CO₃²⁹⁺ as an irregular planar cluster: a lower bound from the local energy, built term by term

An electron moves around these fixed nuclei, with positions (x, y, z) in bohr:
  1: charge 6 at (−0.2, 0, 0)
  2: charge 8 at (−0.03, −0.08, 0)
  3: charge 8 at (−0.01, 0.11, 0)
  4: charge 8 at (0.12, −0.02, 0)
E is the ground-state energy. In atomic units, without the constant repulsion between the nuclei, H = −∇²/2 + V, where V is the sum over the nuclei of −(charge)/(distance from the nucleus). Write Δ for ∇².
A variational calculation with many Gaussians gives E ≈ −162.1 (computed). The task is to prove a lower bound without a basis set.

Terms that are alike share a coefficient, and are written as sums:
  Σ is over all the nuclei
  Σ_A is over nucleus 1
  Σ_B is over nucleus 2
  Σ_C is over nucleus 3
  Σ_D is over nucleus 4
  Σ_K is over the pair (2, 4), 0.16 apart
  Σ_L is over the pair (1, 2), 0.19 apart
  Σ_M is over the pair (1, 3), 0.22 apart
  Σ_N is over the pair (2, 3), 0.19 apart
  Σ_O is over the pair (3, 4), 0.18 apart
  Σ_U is over the triple (1, 2, 3)
Inside a sum, a, b and d are the electron's distances from the first, second and third nucleus. So |∇a| = 1 and Δa = 2/a, and c = ∇a·∇b is the cosine of the angle between the directions to the two nuclei. Also r² = x² + y² + z².

The local energy of φ = exp(−S) is
  W = Hφ/φ = V + ΔS/2 − |∇S|²/2.
For any state ψ, integration by parts gives ⟨ψ|H − W|ψ⟩ = ∫|∇ψ − ψ∇φ/φ|²/2 ≥ 0, so E ≥ inf W (Barta's inequality). Here S must be finite inside the region. It may have cusps, but no kink across a surface, which would add a delta function to W. W is concave in the coefficients of S, so optimizing them is a convex problem with one constraint for each configuration, and only a few constraints are active. Adding a multiple of f to S changes W at the rate Δf/2 − ∇S·∇f. It can raise the best bound by at most its coefficient times the sum of these rates, weighted by the active constraints' Lagrange multipliers. Limits are for ε → 0⁺. Where W diverges, the constraint is that its leading coefficient is not negative, and the rates are those of that coefficient. The rates use the printed coefficients. Multipliers and optimized values are only computed. The multipliers add up to 1, apart from those where W diverges, and negligible ones are left out. “Proved” means that W ≥ the bound was verified for all configurations by interval arithmetic on boxes, with 1/r as a coordinate far away, and with each pole bounded through its coefficient. Proved bounds are rounded down, and the gaps and their percentages come from the bounds and E as printed.

Start with S = α Σ_A(a) + β Σ_B(a) + γ Σ_C(a) + δ Σ_D(a), a product of orbitals on all the nuclei. W's poles at the nuclei must not be negative, so α ≥ 6, β ≥ 8, γ ≥ 8 and δ ≥ 8. But far away all the ∇a are parallel, so |∇S|² tends to at least 900, and the best bound is only −450. S needs each cusp only near its own nucleus.

Each new term comes from a scan of simple ones, with additive constants sized from the variational calculation. Every candidate in turn is added, with all the coefficients roughly optimized, and one is picked by how close its bound comes to the computed E, with a penalty for a long formula. The other candidates shown are sampled afterwards, favouring those that gain, but leaving out any that beat it or nearly tie. Pairs of the candidates shown are tried too, though some may be skipped. A pair is kept only if it looks clearly better than those tried that include the term picked and have no tiny coefficient. The search also tries dropping a term that it added earlier, or changing any additive constant in it. These tries are reported only when they are adopted.

Round 1. About 450 candidates are tried for a term ηf, including these:
  f = Σ_O((a − b)³), Δf = Σ_O(−6a²/b + 30a + 6b²/a − 30b − 12ac + 12bc).
  f = ln(0.5 Σ_A(exp(−10a)) + Σ_B(exp(−10a)) + Σ_C(exp(−10a)) + Σ_D(exp(−10a))).
  f = Σ_L(1/(a + b)), Δf = Σ_L(−2/(a(a + b)²) − 2/(b(a + b)²) + 4(1 + c)/(a + b)³).
  f = Σ_C(√(0.02 + a²)), Δf = Σ_C(3/√(0.02 + a²) − a²/((0.02 + a²)√(0.02 + a²))).
  f = Σ_M(ab/(a + b)), Δf = Σ_M(2a/(b(a + b)) + 2b/(a(a + b)) + 2c/(a + b) − 2a(2 + c)/(a + b)² − 2b(2 + c)/(a + b)² + 4ab(1 + c)/(a + b)³).
  f = Σ_B(ln(0.3 + a)), Δf = Σ_B(2/(a(0.3 + a)) − 1/(0.3 + a)²).
  f = Σ_L((a − b)²/(a + b)²), Δf = Σ_L(4(a − b)/(a(a + b)²) − 4(a − b)/(b(a + b)²) + 4(1 − c)/(a + b)² − 4(a − b)²/(a(a + b)³) − 4(a − b)²/(b(a + b)³) + 12(1 + c)(a − b)²/(a + b)⁴).
With all the coefficients optimized again:
  f | best η | bound
  Σ_O((a − b)³) | no gain (meaning under about 1% of what is left to gain)
  ln(0.5 Σ_A(exp(−10a)) + Σ_B(exp(−10a)) + Σ_C(exp(−10a)) + Σ_D(exp(−10a))) | −0.91 | −167
  Σ_L(1/(a + b)) | −0.17 | −402
  Σ_C(√(0.02 + a²)) | −3.8 | −351
  Σ_M(ab/(a + b)) | 8.7 | −311
  Σ_B(ln(0.3 + a)) | 4.3 | −311
  Σ_L((a − b)²/(a + b)²) | −0.40 | −326
Keep ln(0.5 Σ_A(exp(−10a)) + Σ_B(exp(−10a)) + Σ_C(exp(−10a)) + Σ_D(exp(−10a))), so that S = α Σ_A(a) + β Σ_B(a) + γ Σ_C(a) + δ Σ_D(a) + η ln(0.5 Σ_A(exp(−10a)) + Σ_B(exp(−10a)) + Σ_C(exp(−10a)) + Σ_D(exp(−10a))).
With η = −0.91, δ = 1.7, γ = 1.6, β = 2 and α = 0.97, E ≥ −167.2 is proved, which leaves a gap of 5.1 to the computed E.
At the optimum, the active constraints are:
  (1) (−0.028, −0.002, 0.084), 0.11 from nucleus 2: multiplier 0.69
  (2) (−0.034, −0.132, 0), 0.052 from nucleus 2: multiplier 0.12
  (3) (0.158, −0.023, 0), 0.038 from nucleus 4: multiplier 0.12
  (4) (−0.01, 0.15, 0), 0.040 from nucleus 3: multiplier 0.07

Round 2. About 380 candidates are tried for a term ζf, including these:
  f = ln(Σ_A(exp(−8a)) + Σ_B(exp(−8a)) + 0.7 Σ_C(exp(−8a)) + Σ_D(exp(−8a))).
  f = ln(Σ(1/(0.5 + a)⁴)), for which, with m for the sum, ∇m = Σ((−4/(0.5 + a)⁵)∇a), Δm = Σ(20/(0.5 + a)⁶ − 8/(a(0.5 + a)⁵)) and Δf = Δm/m − |∇m|²/m².
  f = Σ_M((a − b)²), Δf = Σ_M(12 − 4a/b − 4b/a − 4c).
  f = Σ_K(1/(0.02 + ab)), Δf = Σ_K(−2a/(b(0.02 + ab)²) − 2b/(a(0.02 + ab)²) − 2c/(0.02 + ab)² + 2a²/(0.02 + ab)³ + 2b²/(0.02 + ab)³ + 4abc/(0.02 + ab)³).
  f = Σ_O(1/(0.005 + ab)), Δf = Σ_O(−2a/(b(0.005 + ab)²) − 2b/(a(0.005 + ab)²) − 2c/(0.005 + ab)² + 2a²/(0.005 + ab)³ + 2b²/(0.005 + ab)³ + 4abc/(0.005 + ab)³).
  f = √(0.05 + r²), Δf = 3/√(0.05 + r²) − r²/((0.05 + r²)√(0.05 + r²)).
With all the coefficients optimized again:
  f | rates at (1), (2), (3), (4) | weighted sum | best ζ | bound
  ln(Σ_A(exp(−8a)) + Σ_B(exp(−8a)) + 0.7 Σ_C(exp(−8a)) + Σ_D(exp(−8a))) | 9.2, −1.9, −34, −11 | 1.3 | 0.30 | −166.7
  ln(Σ(1/(0.5 + a)⁴)) | 8.2, 5.2, −18, −14 | 3.1 | 0.43 | −166.0
  Σ_M((a − b)²) | 1.8, 0.44, −0.86, −5.4 | 0.81 | 0.28 | −166.9
  Σ_K(1/(0.02 + ab)) | 560, 270, −1200, 1100 | 350 | 0.0013 | −166.8
  Σ_O(1/(0.005 + ab)) | 1900, 2000, 9300, 9100 | 3300 | 0.000036 | −166.9
  √(0.05 + r²) | 2.5, −1.8, −3.7, −3.0 | 0.86 | 4.3 | −165.1
Keep √(0.05 + r²), so that S = α Σ_A(a) + β Σ_B(a) + γ Σ_C(a) + δ Σ_D(a) + η ln(0.5 Σ_A(exp(−10a)) + Σ_B(exp(−10a)) + Σ_C(exp(−10a)) + Σ_D(exp(−10a))) + ζ√(0.05 + r²).
With ζ = 4, η = −1.03, δ = 0.8, γ = 0.49, β = 0.8 and α = 0.57, E ≥ −165.3 is proved, which leaves a gap of 3.2.

Round 3. About 370 candidates are tried for a term κf, including these:
  f = ln(Σ_A(exp(−4a)) + Σ_B(exp(−4a)) + Σ_C(exp(−4a)) + 0.2 Σ_D(exp(−4a))).
  f = ln(Σ(1/(0.2 + a)⁴)), for which, with m for the sum, ∇m = Σ((−4/(0.2 + a)⁵)∇a), Δm = Σ(20/(0.2 + a)⁶ − 8/(a(0.2 + a)⁵)) and Δf = Δm/m − |∇m|²/m².
  f = ln(Σ_A(exp(−15a)) + Σ_B(exp(−15a)) + Σ_C(exp(−15a)) + 1.5 Σ_D(exp(−15a))).
  f = Σ_O(a/(0.1 + b)), Δf = Σ_O(2/(a(0.1 + b)) − 2a/(b(0.1 + b)²) − 2c/(0.1 + b)² + 2a/(0.1 + b)³).
With all the coefficients optimized again:
  f | best κ | bound
  ln(Σ_A(exp(−4a)) + Σ_B(exp(−4a)) + Σ_C(exp(−4a)) + 0.2 Σ_D(exp(−4a))) | −0.23 | −164.8
  ln(Σ(1/(0.2 + a)⁴)) | 0.034 | −164.8
  ln(Σ_A(exp(−15a)) + Σ_B(exp(−15a)) + Σ_C(exp(−15a)) + 1.5 Σ_D(exp(−15a))) | 0.10 | −164.3
  Σ_O(a/(0.1 + b)) | no gain
Keep ln(Σ_A(exp(−15a)) + Σ_B(exp(−15a)) + Σ_C(exp(−15a)) + 1.5 Σ_D(exp(−15a))), so that S = α Σ_A(a) + β Σ_B(a) + γ Σ_C(a) + δ Σ_D(a) + η ln(0.5 Σ_A(exp(−10a)) + Σ_B(exp(−10a)) + Σ_C(exp(−10a)) + Σ_D(exp(−10a))) + ζ√(0.05 + r²) + κ ln(Σ_A(exp(−15a)) + Σ_B(exp(−15a)) + Σ_C(exp(−15a)) + 1.5 Σ_D(exp(−15a))).
With κ = 0.1, ζ = 4, η = −1.23, δ = 0.6, γ = 0.37, β = 0.62 and α = 0.51, E ≥ −164.4 is proved, which leaves a gap of 2.3.
At the optimum, the active constraints are:
  (1) (0.124, 0.08, 0), 0.10 from nucleus 4: multiplier 0.36
  (2) (−0.18, 0.12, 0), 0.12 from nucleus 1: multiplier 0.17
  (3) (−0.025, −0.116, 0), 0.036 from nucleus 2: multiplier 0.16
  (4) (0.02, 0, 0), 0.094 from nucleus 2: multiplier 0.16
  (5) (−0.11, 0.01, 0.04), 0.099 from nucleus 1: multiplier 0.15

Round 4. About 340 candidates are tried for a term νf, including these:
  f = ln(Σ_A(exp(−10a)) + Σ_B(exp(−10a)) + 0.5 Σ_C(exp(−10a)) + Σ_D(exp(−10a))).
  f = Σ_M(1/(0.02 + ab)), Δf = Σ_M(−2a/(b(0.02 + ab)²) − 2b/(a(0.02 + ab)²) − 2c/(0.02 + ab)² + 2a²/(0.02 + ab)³ + 2b²/(0.02 + ab)³ + 4abc/(0.02 + ab)³).
  f = Σ_M(b/(0.3 + a)), Δf = Σ_M(2/(b(0.3 + a)) − 2b/(a(0.3 + a)²) − 2c/(0.3 + a)² + 2b/(0.3 + a)³).
  f = ln(Σ(1/(0.1 + a²))), for which, with m for the sum, ∇m = Σ((−2a/(0.1 + a²)²)∇a), Δm = Σ(8a²/(0.1 + a²)³ − 6/(0.1 + a²)²) and Δf = Δm/m − |∇m|²/m².
  f = Σ_M(1/(0.05 + ab)), Δf = Σ_M(−2a/(b(0.05 + ab)²) − 2b/(a(0.05 + ab)²) − 2c/(0.05 + ab)² + 2a²/(0.05 + ab)³ + 2b²/(0.05 + ab)³ + 4abc/(0.05 + ab)³).
  f = Σ_B(a²/(0.3 + a)), Δf = Σ_B(6/(0.3 + a) − 6a/(0.3 + a)² + 2a²/(0.3 + a)³).
  f = (x³ − 3xy²)/(0.02 + r²)², Δf = −36x³/(0.02 + r²)³ + 108xy²/(0.02 + r²)³ + 24r²x³/(0.02 + r²)⁴ − 72r²xy²/(0.02 + r²)⁴.
With all the coefficients optimized again:
  f | rates at (1), (2), (3), (4), (5) | weighted sum | best ν | bound
  ln(Σ_A(exp(−10a)) + Σ_B(exp(−10a)) + 0.5 Σ_C(exp(−10a)) + Σ_D(exp(−10a))) | 24, 38, −75, −44, −22 | −7.2 | −0.076 | −164.03
  Σ_M(1/(0.02 + ab)) | 710, 800, 850, −570, −1100 | 270 | 0.00030 | −164.27
  Σ_M(b/(0.3 + a)) | 1.84, −8.82, −15.4, 16.8, −1.63 | −0.86 | no gain
  ln(Σ(1/(0.1 + a²))) | 3.7, 11, 1.2, −21, −11 | −1.6 | −0.46 | −163.89
  Σ_M(1/(0.05 + ab)) | 220, 180, 340, −320, −350 | 61 | 0.0020 | −164.22
  Σ_B(a²/(0.3 + a)) | −4.1, −5.4, 5.4, 5.4, 1.8 | −0.40 | −0.21 | −164.28
  (x³ − 3xy²)/(0.02 + r²)² | 170, −120, −390, −19, 510 | 52 | no gain
Keep ln(Σ(1/(0.1 + a²))), so that S = α Σ_A(a) + β Σ_B(a) + γ Σ_C(a) + δ Σ_D(a) + η ln(0.5 Σ_A(exp(−10a)) + Σ_B(exp(−10a)) + Σ_C(exp(−10a)) + Σ_D(exp(−10a))) + ζ√(0.05 + r²) + κ ln(Σ_A(exp(−15a)) + Σ_B(exp(−15a)) + Σ_C(exp(−15a)) + 1.5 Σ_D(exp(−15a))) + ν ln(Σ(1/(0.1 + a²))).
With ν = −0.4, κ = 0.11, ζ = 2.5, η = −1.228, δ = 0.69, γ = 0.42, β = 0.76 and α = 0.44, E ≥ −163.95 is proved, which leaves a gap of 1.9.
At the optimum, the active constraints with the largest multipliers are:
  (1) (0.03, 0, 0.01), 0.093 from nucleus 4: multiplier 0.26
  (2) (−0.13, 0.01, 0.09), 0.11 from nucleus 1: multiplier 0.2
  (3) (−0.11, 0, 0.15), 0.17 from nucleus 1: multiplier 0.19
  (4) (−0.022, −0.119, 0), 0.040 from nucleus 2: multiplier 0.13

Round 5. About 330 candidates are tried for a term τf, including these:
  f = ln(5 Σ_A(exp(−8a)) + Σ_B(exp(−8a)) + Σ_C(exp(−8a)) + Σ_D(exp(−8a))).
  f = xy/(1/200 + r²), Δf = 8r²xy/(1/200 + r²)³ − 14xy/(1/200 + r²)².
  f = ln(2 Σ_A(exp(−8a)) + Σ_B(exp(−8a)) + Σ_C(exp(−8a)) + Σ_D(exp(−8a))).
  f = Σ_N((a − b)⁴), Δf = Σ_N(8(a − b)³/a − 8(a − b)³/b + 24(1 − c)(a − b)²).
  f = Σ_U(ln(a² + b² + d²)).
  f = ln(Σ_A(exp(−8a)) + Σ_B(exp(−8a)) + Σ_C(exp(−8a)) + 0.5 Σ_D(exp(−8a))).
With all the coefficients optimized again:
  f | best τ | bound
  ln(5 Σ_A(exp(−8a)) + Σ_B(exp(−8a)) + Σ_C(exp(−8a)) + Σ_D(exp(−8a))) | −0.056 | −163.78
  xy/(1/200 + r²) | no gain
  ln(2 Σ_A(exp(−8a)) + Σ_B(exp(−8a)) + Σ_C(exp(−8a)) + Σ_D(exp(−8a))) | −0.090 | −163.77
  Σ_N((a − b)⁴) | −5.3 | −163.47
  Σ_U(ln(a² + b² + d²)) | −0.0031 | −163.86
  ln(Σ_A(exp(−8a)) + Σ_B(exp(−8a)) + Σ_C(exp(−8a)) + 0.5 Σ_D(exp(−8a))) | −0.15 | −163.70
Keep Σ_N((a − b)⁴), so that S = α Σ_A(a) + β Σ_B(a) + γ Σ_C(a) + δ Σ_D(a) + η ln(0.5 Σ_A(exp(−10a)) + Σ_B(exp(−10a)) + Σ_C(exp(−10a)) + Σ_D(exp(−10a))) + ζ√(0.05 + r²) + κ ln(Σ_A(exp(−15a)) + Σ_B(exp(−15a)) + Σ_C(exp(−15a)) + 1.5 Σ_D(exp(−15a))) + ν ln(Σ(1/(0.1 + a²))) + τ Σ_N((a − b)⁴).
With τ = −5, ν = −0.5, κ = 0.13, ζ = 2, η = −1.242, δ = 0.88, γ = 0.41, β = 0.73 and α = 0.52, E ≥ −163.53 is proved, which leaves a gap of 1.4.
At the optimum, the active constraints are:
  (1) (−0.13, 0, 0.13), 0.15 from nucleus 1: multiplier 0.448
  (2) (−0.012, −0.025, 0.033), 0.067 from nucleus 2: multiplier 0.36
  (3) (0.163, −0.019, 0), 0.043 from nucleus 4: multiplier 0.16
  (4) (−0.01, 0.13, 0), 0.020 from nucleus 3: multiplier 0.03
  (5) (−0.02, −0.1, 0), 0.022 from nucleus 2: multiplier 0.002

Round 6. About 330 candidates are tried for a term ξf, including these:
  f = x/√(0.02 + r²), Δf = 3r²x/((0.02 + r²)²√(0.02 + r²)) − 5x/((0.02 + r²)√(0.02 + r²)).
  f = Σ_N(b/(0.3 + a)), Δf = Σ_N(2/(b(0.3 + a)) − 2b/(a(0.3 + a)²) − 2c/(0.3 + a)² + 2b/(0.3 + a)³).
  f = Σ_M(ln(0.05 + ab)), Δf = Σ_M(2a/(b(0.05 + ab)) + 2b/(a(0.05 + ab)) + 2c/(0.05 + ab) − a²/(0.05 + ab)² − b²/(0.05 + ab)² − 2abc/(0.05 + ab)²).
  f = ln(Σ_A(exp(−15a)) + Σ_B(exp(−15a)) + Σ_C(exp(−15a)) + 30 Σ_D(exp(−15a))).
  f = ln(Σ_A(exp(−15a)) + Σ_B(exp(−15a)) + 0.5 Σ_C(exp(−15a)) + Σ_D(exp(−15a))).
  f = y/(1/200 + r²), Δf = 8r²y/(1/200 + r²)³ − 10y/(1/200 + r²)².
  f = xy/(1/200 + r²).
With all the coefficients optimized again:
  f | rates at (1), (2), (3), (4), (5) | weighted sum | best ξ | bound
  x/√(0.02 + r²) | 21, 12, −56, 2.4, −7.5 | 4.8 | 0.014 | −163.42
  Σ_N(b/(0.3 + a)) | −6.5, 15, −7.8, 68, −91 | 3.1 | 0.028 | −163.41
  Σ_M(ln(0.05 + ab)) | −11.6, 23.4, −44.1, 152, −23.3 | 0.68 | no gain
  ln(Σ_A(exp(−15a)) + Σ_B(exp(−15a)) + Σ_C(exp(−15a)) + 30 Σ_D(exp(−15a))) | 120, −62, −130, −98, −86 | 7.5 | 0.022 | −163.32
  ln(Σ_A(exp(−15a)) + Σ_B(exp(−15a)) + 0.5 Σ_C(exp(−15a)) + Σ_D(exp(−15a))) | 84, −61, −95, −370, −390 | −11 | −0.075 | −162.94
  y/(1/200 + r²) | −9.0, 1800, −44, −170, 770 | 630 | 0.00014 | −163.40
  xy/(1/200 + r²) | 1.2, −36, 7.7, 9.8, −20 | −11 | −0.0037 | −163.45
Keep ln(Σ_A(exp(−15a)) + Σ_B(exp(−15a)) + 0.5 Σ_C(exp(−15a)) + Σ_D(exp(−15a))), so that S = α Σ_A(a) + β Σ_B(a) + γ Σ_C(a) + δ Σ_D(a) + η ln(0.5 Σ_A(exp(−10a)) + Σ_B(exp(−10a)) + Σ_C(exp(−10a)) + Σ_D(exp(−10a))) + ζ√(0.05 + r²) + κ ln(Σ_A(exp(−15a)) + Σ_B(exp(−15a)) + Σ_C(exp(−15a)) + 1.5 Σ_D(exp(−15a))) + ν ln(Σ(1/(0.1 + a²))) + τ Σ_N((a − b)⁴) + ξ ln(Σ_A(exp(−15a)) + Σ_B(exp(−15a)) + 0.5 Σ_C(exp(−15a)) + Σ_D(exp(−15a))).
With ξ = −0.075, τ = −9, ν = −0.4, κ = 0.2, ζ = 2.5, η = −1.234, δ = 0.92, γ = 0.393, β = 0.615 and α = 0.52, E ≥ −162.97 is proved, which leaves a gap of 0.87.

In all, S = 0.52 Σ_A(a) + 0.615 Σ_B(a) + 0.393 Σ_C(a) + 0.92 Σ_D(a) − 1.234 ln(0.5 Σ_A(exp(−10a)) + Σ_B(exp(−10a)) + Σ_C(exp(−10a)) + Σ_D(exp(−10a))) + 2.5√(0.05 + r²) + 0.2 ln(Σ_A(exp(−15a)) + Σ_B(exp(−15a)) + Σ_C(exp(−15a)) + 1.5 Σ_D(exp(−15a))) − 0.4 ln(Σ(1/(0.1 + a²))) − 9 Σ_N((a − b)⁴) − 0.075 ln(Σ_A(exp(−15a)) + Σ_B(exp(−15a)) + 0.5 Σ_C(exp(−15a)) + Σ_D(exp(−15a)))
gives E ≥ −162.97. The gap is 0.54% of the binding energy, −E.